Cutting a 15-site piece of the square lattice into fragments: lower bounds in the Hubbard model

The sites, with one orbital each, lie on a square grid:

     1   2
 3   4   5
 6   7   8   9  10
            11  12  13
                14  15

The 19 nearest-neighbour bonds are 1–2, 3–4–5, 6–7–8–9–10, 11–12–13, 14–15, 1–4, 2–5, 3–6, 4–7, 5–8, 9–11, 10–12, 12–14 and 13–15. The Hamiltonian is H = −t Σ hᵢⱼ + U Σ nᵢ↑nᵢ↓, where hᵢⱼ = Σσ (c†ᵢσ cⱼσ + h.c.) hops along a bond. Here t = 1 and U = 6, so energies are in units of t.

We bound E₀, the lowest energy of this finite lattice model with 14 electrons, using interacting pieces of at most six sites.

Bounds are rounded outwards (lower ones down, upper ones up, after a tiny safety margin that can shift even round values), unless marked “about”. Gaps and percentages come from the printed numbers.

From above, the best determinant found, which breaks spin symmetry with |n↑ − n↓| up to 0.90, gives −6.878 and a matrix-product state of bond dimension 200 gives E₀ ≤ −8.465, with a hopping energy of −13.0. For a lower bound, put xᵢ = nᵢ − 1 and qᵢ = xᵢ²/2. Since Σxᵢ = −1, the on-site terms equal 6Σqᵢ − 3, and any multiple μ(Σxᵢ + 1) can be subtracted. If H is cut into pieces, E₀ is at least the sum of their lowest eigenvalues, each taken over all electron numbers N and spins S (Anderson's bound).

Start with the bonds. Each term is shared equally among those of the 19 pieces that contain it. Here μ = −3. Like pieces share a row.

piece | how many | N, S | energy ≥
−h₁₂ + 3(q₁ + q₂) + (3/2)(x₁ + x₂) | 4 | 1, 1/2 or 2, 0 | −1.00001
−h₁₄ + 3q₁ + (3/2)q₄ + (3/2)x₁ + (3/4)x₄ | 6 | 2, 0 | −1.21222
−h₂₅ + 3q₂ + 2q₅ + (3/2)x₂ + x₅ | 4 | 2, 0 | −1.12489
−h₄₅ + (3/2)q₄ + 2q₅ + (3/4)x₄ + x₅ | 2 | 2, 0 | −1.31417
−h₅₈ + 2(q₅ + q₈) + x₅ + x₈ | 3 | 2, 0 | −1.23607

So E₀ ≥ −4×1.00001 − 6×1.21222 − 4×1.12489 − 2×1.31417 − 3×1.23607 = −22.10947. The pieces' ground states disagree: ⟨q₅⟩ is 0.122 in {2, 5} but 0.151 in {4, 5} (the symmetry-averaged trial state has 0.093). Moving a little of a term to the piece where it contributes the higher energy raises the sum.

The next table tunes the shares, then adds a free-electron piece that spans the whole graph (its minimum is −Σ|one-electron levels|), and then lets overlapping pieces trade terms Sᵢ·Sⱼ, xᵢxⱼ and longer hops that cancel in the sum. Each entry has its own tuned μ. A linking piece is a bond that those rings miss, with its neighbours if that makes at most six.

pieces | how many | sites in each | equal | tuned | free piece | trades | gap/hopping energy | seconds
bonds | 19 | 2 | −22.11 | −21.98 | −15.68 | −15.68 | 56% | 0.6
stars (a site and its neighbours) | 15 | 3–5 | −13.42 | −11.75 | −11.75 | −11.59 | 24% | 2.4
connected triples | 33 | 3 | −15.57 | −14.47 | −13.62 | −13.27 | 37% | 2.6
squares with linking pieces | 6 | 4–6 | −11.12 | −10.37 | −10.37 | −10.30 | 14% | 3.2
connected sets of four | 51 | 4 | −14.71 | −10.43 | −10.43 | −10.20 | 13% | 13
fused squares (joined in pairs where they share a bond) with linking pieces | 5 | 4–6 | −10.72 | −9.98 | −9.98 | −9.86 | 11% | 5.7

For the fused squares with linking pieces, the three steps remove 33%, 0% and 5% of the equal shares' gap. The connected sets of four end above the squares with linking pieces, although the latter have up to six sites. Without the free piece, the tuned bonds do worse than simply dropping U, which gives about −18.26.

Here is a whole certificate on the fused squares with linking pieces, with the shares from the column “tuned” rounded. Here μ = −1.9, which leaves a constant of −1.1. Copies are images under the symmetries of H. A piece's slack is its mean in the symmetry-averaged trial state less its bound.

piece | copies | N, S | energy ≥ | slack
−(h₁₂ + h₁₄ + h₂₅) − 0.8h₄₅ − 0.2(h₄₇ + h₇₈) − 0.4h₅₈ + 6(q₁ + q₂) + 3q₄ + 4.6q₅ + 0.7q₇ + 1.1q₈ + 1.9(x₁ + x₂) + 0.95x₄ + 1.5x₅ + 0.2x₇ + 0.4x₈ | 2 | 5, 1/2 | −2.065 | 0.309
−0.4(h₅₈ + h₇₈) − h₈₉ − 0.3(h₉,₁₀ + h₉,₁₁) + 0.7(q₅ + q₇ + q₁₀ + q₁₁) + 3.8q₈ + 4.5q₉ + 0.2(x₅ + x₇ + x₁₀ + x₁₁) + 1.1x₈ + 1.2x₉ | 1 | 6, 0 | −1.209 | 0.291
−0.7(h₉,₁₀ + h₉,₁₁) − (h₁₀,₁₂ + h₁₁,₁₂) + 1.5q₉ + 5.3(q₁₀ + q₁₁) + 3.5q₁₂ + 0.7(x₉ + x₁₂) + 1.7(x₁₀ + x₁₁) | 1 | 4, 0 | −1.708 | 0.396
−(h₁₂,₁₃ + h₁₂,₁₄ + h₁₃,₁₅ + h₁₄,₁₅) + 2.5q₁₂ + 6(q₁₃ + q₁₄ + q₁₅) + 1.2x₁₂ + 1.9(x₁₃ + x₁₄ + x₁₅) | 1 | 3, 1/2 | −1.921 | 0.298

So E₀ ≥ −1.1 − 2×2.065 − 1.209 − 1.708 − 1.921 = −10.068. The slacks of all copies add up to 1.603, which is this certificate's gap, and 39% of that lies in the piece on {1, 2, 4, 5, 7, 8} and its image. The best entry in the table of all the cuts gives −9.86 ≤ E₀ ≤ −8.465.